Two-electron density-matrix bounds for NCl⁺, (11e, 8o)

The bond length is set to 1.50 Å. H is the Coulomb Hamiltonian of 11 electrons in the 8 natural orbitals of a ²B₂ CASSCF/cc-pVDZ solution, with 6 inner orbitals (4 a₁, 1 b₁, 1 b₂) kept full. This finite model is defined by its integrals in double precision, and its lower bounds say nothing about the continuum.

Orbitals (C2v labels; main atomic weights):
1 (a₁): Cl 3sσ
2 (a₁): mainly s (σ); N 2s 81%, Cl 3p 12%
3 (b₂): π; Cl 3p 79%, N 2p 20%
4 (a₁): σ; N 2p 53%, Cl 3p 42%
5 (b₁): π; Cl 3p 69%, N 2p 30%
6 (b₂): π*; N 2p 79%, Cl 3p 20%
7 (b₁): π*; N 2p 68%, Cl 3p 30%
8 (a₁): σ*; Cl 3p 40%, N 2p 37%

The determinant Φ with occupations |22222100⟩ and unpaired spins up lies at −513.4441 hartree. E is H's lowest doublet eigenvalue, in millihartree (mEh) from there, and −E will be called the correlation energy. How closely does each positivity condition bound E, and what does it forbid?

Energy bounds are rounded outwards (lower ones down, upper ones up). The gaps and percentages that follow come from the printed numbers, and are rounded down where marked ≥.

⟨H⟩ is linear in the one- and two-electron density matrices (the moments), so its minimum under conditions that every state obeys is a lower bound, here certified in interval arithmetic. The minimizing moments are called the optimum. With annihilators a, occupations n = a†a and their total N, ⟨B†B⟩ ≥ 0 for any linear combination B of monomials aa (D), a†a† (Q) or a†a (G). For aaa (T1) or a†aa (T2), the three-electron terms cancel in ⟨B†B + BB†⟩ ≥ 0. With S_z = S = 1/2, the sum rules are ⟨X(N↑ − 6)⟩ = ⟨X(N↓ − 5)⟩ = ⟨XS₊⟩ = 0 for X = 1 or a†a. They fix 15 ↑↑, 30 ↑↓ and 10 ↓↓ electron pairs, and 1, 6 and 3 hole pairs. The 876 distinct moments fill blocks of these sizes.
operators | A₁ | A₂ | B₁ | B₂
D, Q, ΔS_z = 0 | 24 | 8 | 16 | 16
D, Q, ΔS_z = ±1 | 8 | 4 | 8 | 8
G, ΔS_z = 0 | 48 | 16 | 32 | 32
G, ΔS_z = ±1 | 24 | 8 | 16 | 16
T1, ΔS_z = ±1/2 | 64 | 48 | 56 | 56
T1, ΔS_z = ±3/2 | 12 | 16 | 14 | 14
T2, ΔS_z = ±1/2 | 224 | 144 | 184 | 184
T2, ΔS_z = ±3/2 | 64 | 48 | 56 | 56

H couples Φ by V = 146 mEh to a function with occupations |22220120⟩ that lies Δ = 719 above it, so those two alone reach about Δ/2 − √(V² + Δ²/4) = −29. Full CI (252 ²B₂ functions) gives a state Ψ with the leading weights |22222100⟩ 0.918, |22220120⟩ 0.021, |22211111⟩ 0.015, |22121210⟩ 0.014, |22112201⟩ 0.0062, |22202102⟩ 0.0054 and occupations 1.998, 1.986, 1.976, 1.961, 1.916, 1.023, 0.099, 0.042. Ψ proves E ≤ −107.195 and is numerically exact, so a lower bound's gap to that is its own slack. Among cheaper upper bounds, CISD (57 functions) gives −97.4, CISDT (152 functions) gives −103.5 and CISDTQ (234 functions) gives −106.76, with excitations counted by orbital occupations.

In the ladder, Pauli caps each spin orbital at one electron. An eigenvalue is the least value of a condition's mean square over B with coefficients of norm 1, and the last column has those below −10⁻⁵ of the next two conditions, at each optimum.
conditions | E ≥ | gap | gap over −E | seconds | eigenvalues
D | −10870 | 10762.805 | 10040% | 0.3 | Q −4.3, G −24
D+Pauli | −7641 | 7533.805 | 7028% | 0.3 | Q −1.0, G −7.6
DQ | −523 | 415.805 | 388% | 0.3 | G −0.99, T1 −0.31
DG | −170.0 | 62.805 | 59% | 0.4 | Q −0.13, T1 −0.10
DQG | −115.74 | 8.545 | 8.0% | 0.5 | T1 −0.0064, T2 −0.0099
DQG+T1 | −114.02 | 6.825 | 6.4% | 1.0 | T2 −0.0052
DQG+T2 | −107.800 | 0.605 | 0.56% | 6.4 | –
DQG+T1+T2 | −107.800 | 0.605 | 0.56% | 6.8 | –

D alone lets orbital 1 [Cl 3sσ] hold 4.94 electrons, and Pauli closes 30% of the D gap.

The D+Pauli optimum violates Q, for example on orbital 2 [mainly s (σ)]. For B = a†₂↑a†₂↓, B†B = (1−n₂↑)(1−n₂↓) = 1 − n₂↑ − n₂↓ + n₂↑n₂↓ has the mean 0.006 in Ψ, but −0.714 in that optimum. In all, Q closes 94% of the D+Pauli gap. Imposing this inequality alone gives E ≥ −7589, or 0.7% of the gain from Q.

The DQ optimum violates G, for example on orbitals 2 [mainly s (σ)], 7 [π*] and 8 [σ*]. Take B₁ = a†₂↑a₇↑ and B₂ = a†₇↓a₈↓.
rounded mean of | Ψ | DQ
B₁†B₁ = (1−n₂↑)n₇↑ = n₇↑ − n₂↑n₇↑ | 0.006 | 0.012
B₂†B₂ = (1−n₇↓)n₈↓ = n₈↓ − n₇↓n₈↓ | 0.016 | 0.005
B₁†B₂ = a†₇↑a₂↑a†₇↓a₈↓ = a†₇↑a†₇↓a₈↓a₂↑ | 0.000 | −0.089
In the last column the cross term's size exceeds the Cauchy–Schwarz limit √(0.012×0.005) = 0.008. For B = B₁ + B₂, ⟨B†B⟩ = 0.012 + 0.005 − 2×0.089 = −0.161, against 0.022 in Ψ. In all, G closes 98% of the DQ gap. Imposing this 2×2 block alone gains next to nothing. All of G on these 3 orbitals gives E ≥ −520, or 0.7% of the gain from G.

The DG optimum violates Q, for example on orbitals 5 [π] and 7 [π*]. For B = a†₅↓a†₇↑, B†B = (1−n₅↓)(1−n₇↑) = 1 − n₅↓ − n₇↑ + n₅↓n₇↑ has the mean 0.013 in Ψ, but −0.042 in that optimum. In all, Q closes 86% of the DG gap. Imposing this inequality alone gives E ≥ −168.6, or 2.6% of the gain from Q. All of Q on these 2 orbitals gives E ≥ −164.5, or 10% of that gain.

The DQG optimum violates T1, for example on orbitals 2 [mainly s (σ)], 5 [π] and 7 [π*]. Take B₁ = a₅↓a₂↓a₂↑ and B₂ = a₇↓a₇↑a₅↓ (braces are anticommutators).
rounded mean of | Ψ | DQG
{B₁†, B₁} = n₂↑n₂↓n₅↓ + (1−n₂↑)(1−n₂↓)(1−n₅↓) = 1 − n₂↑ − n₂↓ − n₅↓ + n₂↑n₂↓ + n₂↑n₅↓ + n₂↓n₅↓ | 0.951 | 0.952
{B₂†, B₂} = n₅↓n₇↑n₇↓ + (1−n₅↓)(1−n₇↑)(1−n₇↓) | 0.008 | 0.002
{B₁†, B₂} = [n₅↓ + (1−n₅↓)]a†₂↑a†₂↓a₇↓a₇↑ = a†₂↑a†₂↓a₇↓a₇↑ | −0.068 | −0.076
In the last column the cross term's size exceeds the Cauchy–Schwarz limit √(0.952×0.002) = 0.044. For B = B₁ + 9B₂, ⟨B†B + BB†⟩ = 0.952 + 81×0.002 − 18×0.076 = −0.254, against 0.375 in Ψ. In all, T1 closes 20% of the DQG gap. Imposing this 2×2 block alone gives E ≥ −115.67, or 4.1% of the gain from T1. All of T1 on these 3 orbitals gives E ≥ −115.67, or 4.1% of that gain.

The DQG optimum violates T2, for example on orbitals 5 [π] and 6, 7 [π*]. For B = a†₆↑a₇↓a₅↓, {B†, B} = n₅↓(1−n₆↑)n₇↓ + (1−n₅↓)n₆↑(1−n₇↓) = n₆↑ − n₅↓n₆↑ + n₅↓n₇↓ − n₆↑n₇↓ has the mean 0.002 in Ψ, but −0.003 in that optimum. In all, T2 closes 93% of the DQG gap. Imposing this inequality alone gives E ≥ −115.68, or 0.8% of the gain from T2. All of T2 on these 3 orbitals gives E ≥ −115.67, or 0.9% of that gain.

The DQG+T1 optimum violates T2, for example on orbitals 3 [π], 4 [σ], 6 [π*] and 8 [σ*]. Take B₁ = a†₄↑a₈↓a₃↓ and B₂ = a†₈↑a₈↓a₆↓.
rounded mean of | Ψ | DQG+T1
{B₁†, B₁} = n₃↓(1−n₄↑)n₈↓ + (1−n₃↓)n₄↑(1−n₈↓) = n₄↑ − n₃↓n₄↑ + n₃↓n₈↓ − n₄↑n₈↓ | 0.0213 | 0.0246
{B₂†, B₂} = n₆↓(1−n₈↑)n₈↓ + (1−n₆↓)n₈↑(1−n₈↓) | 0.0113 | 0.0083
{B₁†, B₂} = [n₈↓ + (1−n₈↓)]a†₃↓a†₈↑a₆↓a₄↑ = a†₃↓a†₈↑a₆↓a₄↑ | −0.0142 | −0.0154
In the last column the cross term's size exceeds the Cauchy–Schwarz limit √(0.0246×0.0083) = 0.0143. For B = B₁ + 2B₂, ⟨B†B + BB†⟩ = 0.0246 + 4×0.0083 − 4×0.0154 = −0.0038, against 0.0097 in Ψ. In all, T2 closes 91% of the DQG+T1 gap. Imposing this 2×2 block alone gives E ≥ −114.00, or 0.3% of the gain from T2. All of T2 on these 4 orbitals gives E ≥ −113.97, or 0.8% of that gain.

The optima's moments, here and above, are uncertified. In this selection, n with no arrow counts both spins, and S is an orbital's spin.
rounded mean of | Ψ | DQG+T1+T2 | DQG+T1 | DQG | DQ
n₁ | 1.998 | 1.998 | 1.997 | 1.997 | 1.995
n₂ | 1.986 | 1.986 | 1.983 | 1.981 | 1.971
n₃ | 1.976 | 1.975 | 1.970 | 1.971 | 1.794
n₄ | 1.961 | 1.960 | 1.954 | 1.954 | 1.671
n₅ | 1.916 | 1.915 | 1.909 | 1.907 | 1.659
n₆ | 1.023 | 1.023 | 1.007 | 1.013 | 1.177
n₇ | 0.099 | 0.101 | 0.133 | 0.129 | 0.392
n₈ | 0.042 | 0.043 | 0.047 | 0.048 | 0.343
a†₇↑a†₇↓a₅↓a₅↑ | −0.142 | −0.142 | −0.152 | −0.152 | −0.349
a†₈↑a†₈↓a₄↓a₄↑ | −0.078 | −0.079 | −0.084 | −0.085 | −0.369
a†₇↑a†₇↓a₂↓a₂↑ | −0.068 | −0.068 | −0.074 | −0.076 | −0.073
S₅·S₇ | −0.019 | −0.019 | −0.018 | −0.017 | −0.034
S₄·S₈ | −0.016 | −0.016 | −0.017 | −0.017 | −0.004

So −107.800 ≤ E ≤ −107.195. CISD provably holds at least 97.4/115.74 ≥ 84.1% of the correlation energy by DQG, and 97.4/107.800 ≥ 90.3% by DQG+T1+T2.